9 repelling beads joined by 10 springs

Classical beads a to i move in three dimensions. Each of the springs ab, ac, bc, bd, be, ef, fg, fh, fi, gh has the energy r²/2, and each of the 36 pairs of beads adds 1/r, r being their distance. Springs can cross. Enclose the lowest energy E₀.

Bounds are rounded outwards (lower ones down, upper ones up), the best c down, and energies in other dimensions up. Unless stated otherwise, gaps come from the printed bounds.

For any w > 0, 1/r ≥ m(w) − wr²/2 with m = (3/2)w^(1/3), and equality at w = 1/r³. Giving each pair a weight w leaves Σ m(w) plus a quadratic form in the positions, with the matrix Ω = L − L(w), where L is the springs' graph Laplacian and L(w) that of the weights. So Ω ⪰ 0 proves E₀ ≥ Σ m(w).

Equal weights. The degrees are 2, 4, 2, 1, 2, 4, 2, 2, 1, and det(λ − L) = λ(λ − 1)²(λ − 3)²(λ² − 5λ + 1)(λ² − 7λ + 9). Its lowest nonzero root, 0.20871, must cover the eigenvalue 9w of L(w), so w = 0.02319 and E₀ ≥ 15.39.

Paths. There are 10, 11, 6, 9 pairs at graph distances D = 1, 2, 3, 4. Try w = c/D³. By Cauchy–Schwarz a pair's r² is at most D times the sum of r² along a shortest path, so it loads each spring there by c/D², shared equally among such paths. The loads, divided by c, are
be ef: 1 + 4/4 + 6/9 + 9/16 = 3.2292
bd fi: 1 + 3/4 + 1/9 + 3/16 = 2.0486
ab bc fg fh: 1 + 2/4 + 1/9 + 3/16 = 1.7986
ac gh: 1
Loads up to 1 keep Ω ⪰ 0, so c ≈ 0.3097. The unrounded c gives m ≈ 1.0148, 0.5074, 0.3383, 0.2537 and E₀ ≥ 20.04. Testing Ω directly allows c = 0.3922, for 21.68.

Free weights. E is convex in the Gram matrix of the beads, so its minimum in 8 dimensions is easy to find, and its unrounded distances give the best w, here rounded down.
pairs | D | r | w | m | r in 3D
ab bc fg fh | 1 | 1.204 | 0.572 | 1.2452 | 1.20
ac gh | 1 | 0.968 | 1.1 | 1.5484 | 0.97
bd fi | 1 | 1.279 | 0.478 | 1.1728 | 1.28
be ef | 1 | 1.619 | 0.235 | 0.9257 | 1.62
ad cd gi hi | 2 | 1.996 | 0.125 | 0.7500 | 2.00
ae ce eg eh | 2 | 2.603 | 0.0567 | 0.5763 | 2.60
bf | 2 | 3.238 | 0.0294 | 0.4630 | 3.24
de ei | 2 | 2.413 | 0.0711 | 0.6214 | 2.41
af bg bh cf | 3 | 4.165 | 0.0138 | 0.3598 | 4.17
bi df | 3 | 3.904 | 0.0168 | 0.3842 | 3.91
ag ah cg ch | 4 | 5.061 | 0.00771 | 0.2963 | 4.92–5.20
ai ci dg dh | 4 | 4.785 | 0.00912 | 0.3134 | 4.67–4.91
di | 4 | 4.525 | 0.0107 | 0.3305 | 4.52
Ω has the diagonal 0.108, 2.069, 0.108, 0.155, 1.161, 2.069, 0.108, 0.108, 0.155, and exact elimination finds only the positive pivots 0.108, 0.372, 0.01, 0.005, 0.190, 0.03, 0.004, 0.002. So E₀ ≥ 24.262. Weights of 14 digits (<0.01 s) give 24.2793, and with the best of 150 descents in 3D,
24.2793 ≤ E₀ ≤ 24.2806.

Relative to the upper bound, the gap is 37% with equal weights, 17% with paths, 11% with the best c and 0.0054% with free weights. The relaxed optimum spans 5 dimensions (numerically), with Σx² = 38.2, 2.41, 2.39, 0.468, 0.468 along its principal axes. The trial has Σx² = 38.3, 2.92, 2.81. Of the gap, from unrounded values, under 0.1% is the quadratic form Ω, and the tangents lose over 99.9%, led by the rows of ai (64.6%) and ag (35.2%). The best energies found in 1D (26.7929) and in 2D (24.3709) obey the same bound.